Relaxation rate of a birth–death process with cooperative self-activation

A count n = 0, 1, 2, … rises by one at rate b(n) = 3 + n²/(n² + 9) (inflow + cooperative self-activation) and falls by one at rate d(n) = 0.5n (decay). Bound the generator's gap Δ, with no cut-off on n.

Bounds are rounded outwards (lower ones down, upper ones up), and the constant B in Hardy's inequality is rounded up. Percentages come from the printed bounds.

For any observable f, the differences f(n+1) − f(n) decay under a tridiagonal matrix whose row n is −d(n), a(n) = b(n) + d(n+1), −b(n+1). Constants drop out, so its lowest level is Δ. A positive trial vector with successive ratios v(n) gives Chen's Barta-type bound Δ ≥ inf κ(n), κ = a(n) − d(n)/v(n−1) − b(n+1)v(n).
With v = 1, κ = (n⁴ + 2n³ + 19n² − 18n + 72)/[2(n² + 9)(n² + 2n + 10)], and runs 0.4, 19/65, 4/13, 0.36, 0.405, 37/85, …. Its least value is at n = 1, so Δ ≥ 19/65.

From π(n+1)/π(n) = b(n)/d(n+1), the equilibrium π runs 0.00098, 0.0059, 0.0182, 0.0402, 0.0703, 0.1024, 0.1275, 0.1384, 0.1330, 0.1146, 0.0894, 0.0637, 0.0417, 0.0253, 0.0143, 0.0075, 0.0037, …, with median 7. Hardy's inequality gives Δ ≥ 1/(4B), where B is the largest product of a tail's probability and the resistance Σ1/(πb) between it and the median. From the unrounded π, the largest on each side are 0.136 × 8.59 for n ≤ 4 and 0.249 × 6.06 for n ≥ 10. So Δ ≥ 1/(4 × 1.51) ≥ 0.165.

To force κ ≥ x, take p(n) = b(n+1)v(n) from the pivots p(n) = a(n) − x − b(n)d(n)/p(n−1):
n | b | d | a | p at x = 0.45, rounded down | at 0.46, up
0 | 3 | 0 | 3.5 | 3.05 | 3.04
1 | 3.1 | 0.5 | 4.1 | 3.141 | 3.131
2 | 43/13 | 1 | 125/26 | 3.304 | 3.292
3 | 3.5 | 1.5 | 5.5 | 3.461 | 3.446
4 | 3.64 | 2 | 6.14 | 3.586 | 3.568
5 | 127/34 | 2.5 | 229/34 | 3.681 | 3.659
6 | 3.8 | 3 | 7.3 | 3.753 | 3.725
7 | 223/58 | 3.5 | 455/58 | 3.809 | 3.773
8 | 283/73 | 4 | 1223/146 | 3.855 | 3.807
9 | 3.9 | 4.5 | 8.9 | 3.897 | 3.831
10 | 427/109 | 5 | 2053/218 | 3.941 | 3.845
11 | 511/130 | 5.5 | 1291/130 | – | 3.849
12 | 67/17 | 6 | 355/34 | – | 3.838
13 | 703/178 | 6.5 | 1949/178 | – | 3.801
14 | 811/205 | 7 | 4697/410 | – | 3.711
15 | 103/26 | 7.5 | 311/26 | – | 3.496
16 | 1051/265 | 8 | 6607/530 | – | 2.931
17 | 1183/298 | 8.5 | 3865/298 | – | 0.9973
18 | 147/37 | 9 | 997/74 | – | −22.84
As p(10) ≥ b(11), continue with v = 1. Then κ(11 + j) − 0.45 ≥ (j⁴ + 46j³ + 811j² + 6126j + 15750)/[20(j² + 24j + 153)(j² + 22j + 130)] ≥ 0, so Δ ≥ 0.45. The pivot −22.84 shows that a finite block has a level at or below 0.46, so Δ ≤ 0.46.

The same two tests, with x optimized:
pivots kept | tail v | Δ ≥ | Δ ≤ | width over the best upper bound | seconds
4 | 1 | 0.340 | 1.57 | 269% | 0.2
7 | 1 | 0.419 | 0.935 | 113% | 0.1
11 | 1 | 0.4513 | 0.586 | 29% | 0.1
14 | 1 | 0.45609 | 0.491 | 7.6% | 0.1
18 | 1 | 0.456979 | 0.4598 | 0.62% | 0.1
21 | 1 | 0.457018 | 0.45725 | 0.051% | 0.1
25 | 1 | 0.457020 | 0.457025 | 0.0011% | 0.2

So 0.457020 ≤ Δ ≤ 0.457025, a width of 0.0011% of the upper bound. Hardy reaches 36% of that bound, and v = 1 reaches 64%. The test function n has ⟨b⟩/Var n ≈ 3.82/8.33, about 1.00 times that bound (uncertified).